Consistent marginals for the spin-½ XXZ J₁–J₂ chain with a field along z

Each site n ∈ ℤ has a spin Sₙ of length ½ (ħ = 1), and

H = Σₙ [SˣₙSˣₙ₊₁ + SʸₙSʸₙ₊₁ + 2 (SᶻₙSᶻₙ₊₁ + SᶻₙSᶻₙ₊₂) + SˣₙSˣₙ₊₂ + SʸₙSʸₙ₊₂ − 0.75 Sᶻₙ].

Bound the ground-state energy per site, e, by requiring a cluster's density matrix to look translation invariant.

Gaps and percentages come from the printed, rounded numbers, unless stated otherwise.

On S₁S₂S₃, sharing each term equally among its copies gives

K = (1/2) (Sˣ₁Sˣ₂ + Sʸ₁Sʸ₂ + Sˣ₂Sˣ₃ + Sʸ₂Sʸ₃) + Sᶻ₁Sᶻ₂ + Sᶻ₂Sᶻ₃ + Sˣ₁Sˣ₃ + Sʸ₁Sʸ₃ + 2 Sᶻ₁Sᶻ₃ − (1/4) (Sᶻ₁ + Sᶻ₂ + Sᶻ₃),

whose translates add up to H. The sectors of K begin at 1.375 for total Sᶻ = −3/2 (1 state), −0.875 for −½ (3), −1.125 for ½ (3) and 0.625 for 3/2 (1). So e ≥ −1.125 (bounds are verified and rounded outwards). Averaged over translations, the true state has the same reduced density matrix (marginal) on S₁S₂ and S₂S₃, and minimizing ⟨K⟩ under that condition raises the bound to −1. To see what matters, each row below requires one more operator to have the same mean on all its copies in the cluster. Each was picked for its gain and simplicity, from up to 13 tried at that step.

operator | copies' means in the previous optimal density matrix | e ≥ | part of the full gain so far
Sᶻₙ | 0.00, 0.50, 0.00 | −1 | 100%

The multipliers of these conditions add terms that cancel between translates. Rounded, they give the certificate

K′ = 0.5 (Sˣ₁Sˣ₂ + Sʸ₁Sʸ₂) + 0.5 (Sˣ₂Sˣ₃ + Sʸ₂Sʸ₃) + Sᶻ₁Sᶻ₂ + Sᶻ₂Sᶻ₃ + Sˣ₁Sˣ₃ + Sʸ₁Sʸ₃ + 2 Sᶻ₁Sᶻ₃ − 0.375 Sᶻ₁ − 0.375 Sᶻ₃.

On ↑↑↓, ↑↓↑, ↓↑↑ the matrix is [[−0.5, 0.25, 0.5], [0.25, −0.375, 0.25], [0.5, 0.25, −0.5]]. The sectors of K′ begin at 1.375 for total Sᶻ = −3/2, −1 for −½, −1 for ½ and 0.625 for 3/2. So e ≥ −1.

On S₁…S₅, equal shares give −0.907, and equal marginals on S₁…S₄ and S₂…S₅ give −0.743.

operator | copies' means in the previous optimal density matrix | e ≥ | part of the full gain so far | lost if only this row is dropped (from unrounded values)
Sᶻₙ | 0.35, 0.02, −0.23, 0.02, 0.35 | −0.839 | 41% | 42%
SˣₙSˣₙ₊₂ + SʸₙSʸₙ₊₂ | −0.28, −0.43, −0.28 | −0.809 | 60% | 17%
SᶻₙSᶻₙ₊₁ | −0.11, 0.003, 0.003, −0.11 | −0.767 | 85% | 9%
SᶻₙSᶻₙ₊₂ | −0.161, −0.194, −0.161 | −0.760 | 90% | 7%
SˣₙSˣₙ₊₁ + SʸₙSʸₙ₊₁ | −0.11, −0.03, −0.03, −0.11 | −0.751 | 95% | 6%

Rounded, the multipliers of these conditions give

K″ = 0.14 (Sˣ₁Sˣ₂ + Sʸ₁Sʸ₂) + 0.36 (Sˣ₂Sˣ₃ + Sʸ₂Sʸ₃) + 0.36 (Sˣ₃Sˣ₄ + Sʸ₃Sʸ₄) + 0.14 (Sˣ₄Sˣ₅ + Sʸ₄Sʸ₅) + 0.42 Sᶻ₁Sᶻ₂ + 0.58 Sᶻ₂Sᶻ₃ + 0.58 Sᶻ₃Sᶻ₄ + 0.42 Sᶻ₄Sᶻ₅ + 0.48 (Sˣ₁Sˣ₃ + Sʸ₁Sʸ₃) + 0.04 (Sˣ₂Sˣ₄ + Sʸ₂Sʸ₄) + 0.48 (Sˣ₃Sˣ₅ + Sʸ₃Sʸ₅) + 0.98 Sᶻ₁Sᶻ₃ + 0.04 Sᶻ₂Sᶻ₄ + 0.98 Sᶻ₃Sᶻ₅ − 0.12 Sᶻ₁ − 0.06 Sᶻ₂ − 0.39 Sᶻ₃ − 0.06 Sᶻ₄ − 0.12 Sᶻ₅.

The lowest sectors of K″ begin at −0.7573 for total Sᶻ = −½, −0.748 for ½ and −0.745 for 3/2. So e ≥ −0.758. The last row's −0.751 uses the multipliers before rounding, and the full −0.743 uses all the conditions, in separate certificates.

Matrix-product states of bond dimension χ give e ≤ −0.594 (χ = 2), −0.642 (χ = 4), −0.660 (χ = 8), −0.670 (χ = 16) and −0.672 (χ = 32). The best product state found has −0.500, so the correlation energy is about 0.172. The table's three lower bounds impose no condition, equal means for the terms of H, and equal marginals. The gap from the third to −0.672 is given relative to the correlation energy.

cluster | states | no condition | terms of H | marginals | gap | time
S₁S₂S₃ | 8 | −1.125 | −1 | −1 | 191% | 0.3 s
S₁…S₄ | 16 | −1.059 | −1 | −1 | 191% | 0.02 s
S₁…S₅ | 32 | −0.907 | −0.751 | −0.743 | 41% | 0.04 s
S₁…S₆ | 64 | −0.847 | −0.745 | −0.733 | 35% | 0.06 s
S₁…S₇ | 128 | −0.799 | −0.729 | −0.713 | 24% | 0.1 s
S₁…S₈ | 256 | −0.794 | −0.723 | −0.702 | 17% | 1 s

Hence −0.702 ≤ e ≤ −0.672. The lower bound comes from the marginals on S₁…S₈, by a separate certificate that is not printed. On S₁…S₈, operators outside H close 41% of the gap left at −0.723.

uncertified mean | optimum on 3 spins | on 8 | trial state
SˣₙSˣₙ₊₁ + SʸₙSʸₙ₊₁ | 0.000 | −0.031 | −0.050
SᶻₙSᶻₙ₊₁ | 0.000 | −0.011 | −0.028
SˣₙSˣₙ₊₂ + SʸₙSʸₙ₊₂ | −0.500 | −0.277 | −0.211
SᶻₙSᶻₙ₊₂ | −0.250 | −0.186 | −0.159
Sᶻₙ | 0.000 | 0.000 | 0.051

The optimum has entropy 1.00 bits on S₁S₂S₃ but 2.00 on S₁S₂, a drop that no translation-invariant state can have. On S₁…S₈ the drop is 1.0 bits.

With coefficient g on O = Sᶻₙ, equal marginals within S₁…S₇ and freshly optimized trial states with χ ≤ 16 give:

g | e ≥ | e ≤ | product state | gap | ⟨O⟩ at the optimum | in the trial state
−0.375 | −0.702 | −0.659 | −0.500 | 27% | 0.011 | 0.000
−0.75 | −0.713 | −0.670 | −0.500 | 25% | 0.048 | 0.053
−1.125 | −0.738 | −0.694 | −0.521 | 25% | 0.071 | 0.077
−1.5 | −0.765 | −0.727 | −0.583 | 26% | 0.071 | 0.101
−2.25 | −0.844 | −0.828 | −0.708 | 13% | 0.158 | 0.167